Quantum free energy of a fourfold warped Mexican hat at T = 1

With ħ and Boltzmann's constant 1, H = (p_x² + p_y²)/2 + V on the whole plane, and V = −2x² − 2y² + (1/2)(x² + y²)² + (1/2)x²y². Bound F = −T ln Z, where Z = tr e^(−H/T).

Bounds are rounded outwards (lower ones down, upper ones up), and the gaps between them come from the printed numbers, unless stated otherwise.

Expanded, V = (1/2)x⁴ + (3/2)x²y² + (1/2)y⁴ − 2x² − 2y².

Take a Gaussian state centred at 0 with covariances [2/3, 0; 0, 2/3] in position and [6/5, 0; 0, 6/5] in momentum. By Wick, ⟨x⁴⟩ = 4/3, ⟨x²y²⟩ = 4/9, ⟨y⁴⟩ = 4/3, ⟨x²⟩ = 2/3 and ⟨y²⟩ = 2/3, so ⟨H⟩ = 6/5 + 2/3 + 2/3 + 2/3 − 4/3 − 4/3 = 8/15. The covariances' product has eigenvalues (n + ½)² = 4/5, 4/5, and those Bose occupations give the entropy S = Σ[(n + 1)ln(n + 1) − n ln n] ≈ 1.66114. Any state has ⟨H⟩ − TS ≥ F (Gibbs–Bogoliubov), so F ≤ −1.1278.

Oscillator states |n,m⟩ of frequencies 4/3 and 4/3 have ⟨H⟩ = (27/64)n² + (27/32)nm + (27/64)m² + (1/96)n + (1/96)m − 77/384, whose lowest values are −0.201, 0.232, 0.232, 1.508, 1.508, 1.508. By Peierls's inequality their Boltzmann factors sum to at most Z, so all those with n, m ≤ 17 together give F ≤ −1.2769.

From below, V = (2/5)x² + (2/5)y² − 72/25 + P with P = (1/2)(x² + y² − 12/5)² + (1/2)(xy)² ≥ 0. Dropping P lowers every level, and leaves a harmonic well with floor −72/25 and ω² = 4/5, 4/5. The floor plus Σ T ln(2 sinh(ω/2T)), about −2.8800 − 0.0785 − 0.0785, gives F ≥ −3.0370.

Golden–Thompson, tr e^(A+B) ≤ tr e^A e^B, puts F above its classical value: Z ≤ (T/2π) ∫e^(−V/T). The first factor is 0.15915, and interval arithmetic puts the integral at most 43.92, so F ≥ −1.9445.

Jensen's inequality for paths about their centroid (Feynman–Hibbs) smears V with variance 1/(12T) = 1/12 into (1/2)x⁴ + (3/2)x²y² + (1/2)y⁴ − (13/8)x² − (13/8)y² − 29/96. The same formula then bounds Z from below, with an integral of at least 31.0136, so F ≤ −1.5965.

Another split, picked for its gap in a larger basis, is V = 4x² + 4y² − 18 + P with P = (1/2)(x² + y² − 6)² + (1/2)(xy)². Now keep P, and let Π project on the harmonic well's states of few quanta. The levels of ΠHΠ bound F from above. Replacing P by the smaller PΠ(ΠPΠ)⁻¹ΠP (Bazley–Fox) bounds it from below, and changes only finitely many harmonic levels, so the rest sum exactly. Gaps are relative to the estimated mean energy above V's minimum, Δ ≈ 2.14.
quanta | states | F ≥ | F ≤ | gap/Δ | time
1 | 3 | −10.741 | 0.292 | 516% | <0.01 s
2 | 6 | −8.296 | −0.493 | 365% | <0.01 s
4 | 15 | −3.675 | −1.308 | 111% | <0.01 s
6 | 28 | −1.709 | −1.585 | 5.8% | <0.01 s
8 | 45 | −1.6260 | −1.6221 | 0.18% | 0.01 s
12 | 91 | −1.624552 | −1.624492 | 0.0028% | 0.03 s
16 | 153 | −1.6245376 | −1.6245365 | 5.1×10⁻⁵% | 0.06 s
22 | 276 | −1.6245374 | −1.6245373 | 4.7×10⁻⁶% | 0.2 s
With 28 states the first levels lie in [−0.643, −0.638], [−0.07, 0.04], [−0.07, 0.04], [0.85, 0.91], [1.23, 1.26], [1.87, 1.96]. With the first split, 45 states would leave an unrounded gap of 6.7% of Δ. That split's harmonic bound beats the first row's lower bound.

These are the bounds on F over a range of temperatures, with each simple method's parameters chosen anew.
T | harmonic: F ≥ | classical: F ≥ | 276 states | Gaussian: F ≤ | Peierls: F ≤ | Hibbs: F ≤
2 | −5.698 | −4.029 | [−3.822, −3.821] | −3.162 | −3.385 | −3.815
1 | −3.037 | −1.945 | [−1.625, −1.624] | −1.127 | −1.276 | −1.596
1/2 | −2.103 | −1.378 | [−0.891, −0.890] | −0.524 | −0.582 | −0.786
1/4 | −1.823 | −1.356 | [−0.679, −0.678] | −0.395 | −0.398 | −0.420